The first gap of a non-separable two-dimensional optical lattice, without searching the zone

An atom in the infinite continuum has H = −(∂x² + 0.75∂y²) + V, of period 2π in each coordinate, with

V = −0.5 C₁ − 0.6 C₂ + 0.2 C₃ + 0.1 C₄
C₁ = cos x
C₂ = cos y
C₃ = cos 2x
C₄ = cos x cos 2y

All quantities are dimensionless, and Eₙ(k) is the nth Bloch level. Bound Δ = min E₂(k) − max E₁(k).

Bounds are rounded outwards (lower ones down, upper ones up). Percentages and bounds on Δ come from the printed numbers.

First compare with separable potentials. For factors in [−1, 1], a product falls short of 1 by at most the sum of their shortfalls, and is at most the mean of their squares. Both bounds are exact at the origin:

−1 + cos x + cos 2y ≤ C₄ ≤ 1/2 + (1/4) cos 2x + (1/4) cos 4y
V ≥ V₋ = −0.1 − 0.4 cos x + 0.2 cos 2x − 0.6 cos y + 0.1 cos 2y
V ≤ V₊ = 0.05 − 0.5 cos x + 0.225 cos 2x − 0.6 cos y + 0.025 cos 4y

Their bands are sums of one-dimensional bands, whose edges are periodic or antiperiodic levels. Leaving out the constants:

axis | V₋: band 1 starts above | V₋: band 2 starts above | V₊: band 1 ends below
x | −0.071 | 0.400 | −0.009
y | −0.185 | 0.392 | −0.161

So E₁ ≤ 0.05 − 0.009 − 0.161 = −0.12 and, exciting along x, E₂ ≥ −0.1 + 0.4 − 0.185 = 0.115. That proves Δ ≥ 0.235.

Next put walls at x, y = ±π. Every Bloch state is allowed by free (Neumann) walls, and every state within hard (Dirichlet) walls obeys any Bloch condition. So at all k, E₂ is at least the second free level N₂, and E₁ at most the first hard level D₁. The box's states separate by parity. Term by term V ≥ −(0.5×1 + 0.6×1 + 0.2×1 + 0.1×1) = −1.4, and subdividing the cell proves V ≥ v = −0.901.

The factor cosⁿ(x/2) vanishes on the walls, and has ⟨−∂x²⟩ = n²/(8n − 4) and ⟨cos hx⟩ = n!²/[(n − h)!(n + h)!]. The product with n = 1 and 2 has kinetic energy 1/4 + 1/4, and ⟨C₁⟩ = 1/2, ⟨C₂⟩ = 2/3, ⟨C₃⟩ = 0 and ⟨C₄⟩ = 1/12. So D₁ ≤ −0.141, which with the bound from V₋ gives Δ ≥ 0.256.

N₂ is the least of the second all-even free level and the other parities' lowest ones. To see how one is bounded, take the lowest that is odd only in x.

function | kinetic energy t | mean square
f₁ = sin(x/2) | 0.25 | 1/2
f₂ = sin(x/2) cos y | 1 | 1/4
f₃ = sin(3x/2) | 2.25 | 1/2
f₄ = sin(3x/2) cos y | 3 | 1/4
f₅ = sin(x/2) cos 2y | 3.25 | 1/4
f₆ = sin(3x/2) cos 2y | 5.25 | 1/4
f₇ = sin(5x/2) | 6.25 | 1/2
f₈ = sin(5x/2) cos y | 7 | 1/4
f₉ = sin(x/2) cos 3y | 7 | 1/4
f₁₀ = sin(3x/2) cos 3y | 9 | 1/4

C₁f₁ = −(1/2) f₁ + (1/2) f₃
C₂f₁ = f₂
C₃f₁ = −(1/2) f₃ + (1/2) f₇
C₄f₁ = −(1/2) f₅ + (1/2) f₆
Vf₁ = 0.25 f₁ − 0.6 f₂ − 0.35 f₃ − 0.05 f₅ + 0.05 f₆ + 0.1 f₇
C₁f₂ = −(1/2) f₂ + (1/2) f₄
C₂f₂ = (1/2) f₁ + (1/2) f₅
C₃f₂ = −(1/2) f₄ + (1/2) f₈
C₄f₂ = −(1/4) f₂ + (1/4) f₄ − (1/4) f₉ + (1/4) f₁₀
Vf₂ = −0.3 f₁ + 0.225 f₂ − 0.325 f₄ − 0.3 f₅ + 0.1 f₈ − 0.025 f₉ + 0.025 f₁₀

Orthogonal to f₁ and f₂, H ≥ t + v ≥ 2.25 − 0.901 = 1.349. So E = 0.19 is a lower bound if the Schur complement of H − E on f₁ and f₂ is nonnegative. Each other function lowers that by at most the product of its couplings over t + v − E, which leaves 1/2 × [[a, b], [b, c]], with
a = 0.31 − 0.1225/1.159 − 0.00125/2.159 − 0.00125/4.159 − 0.01/5.159 ≥ 0.201
c = 0.5175 − 0.0528125/1.909 − 0.045/2.159 − 0.0053125/5.909 − 0.0003125/7.909 ≥ 0.468
|b| = |−0.3 − 0.0075/2.159| ≤ 0.304
As a > 0 and ac ≥ b², this level is at least 0.19. That is above the 0.115 from V₋.

In large bases of sines and cosines, Ritz's method and a Schur complement, with V ≥ −0.901 on the omitted functions, give:

walls | first function | its energy | lowest level | second level
free | 1 | 0 | [−0.297, −0.296] | [0.810, 0.811]
free | sin(y/2) | 0.4875 | [0.301, 0.302] | –
free | sin(x/2) | 0.5 | [0.23130, 0.23131] | –
free | sin(x/2) sin(y/2) | 0.9875 | [0.853, 0.854] | –
hard | cos(x/2) cos(y/2) | −0.1125 | [−0.16404, −0.16403] | –

So N₂ ≥ 0.23130, from the sin(x/2) level, D₁ ≤ −0.16403, and Δ ≥ 0.39533. Conversely, E₂ ≤ 0.23131 at k = (1/2, 0) and E₁ ≥ −0.16404 at (1/2, 1/2), so Δ ≤ 0.39535. Reflected in the walls, a box's states are Bloch states, and here the walls lose nothing within the precision. Smaller bases, with at least one function for each level, fall short of that upper bound on Δ as follows.

kinetic energy up to | free functions | N₂ ≥ | D₁ ≤ | Δ ≥ | relative shortfall | time
1 | 7 | −0.03 | −0.11 | 0.08 | 80% | 25 ms
2.5 | 13 | 0.219 | −0.162 | 0.381 | 3.6% | 46 ms
5 | 24 | 0.2312 | −0.1628 | 0.3940 | 0.34% | 32 ms
10 | 44 | 0.23130 | −0.16402 | 0.39532 | 0.0076% | 20 ms

Moving one pair of walls to 0 and 2π gives N₂ ≥ −0.201 and D₁ ≤ 0.265 for x; N₂ ≥ −0.262 and D₁ ≤ 0.392 for y. Each of these fails to separate the bands.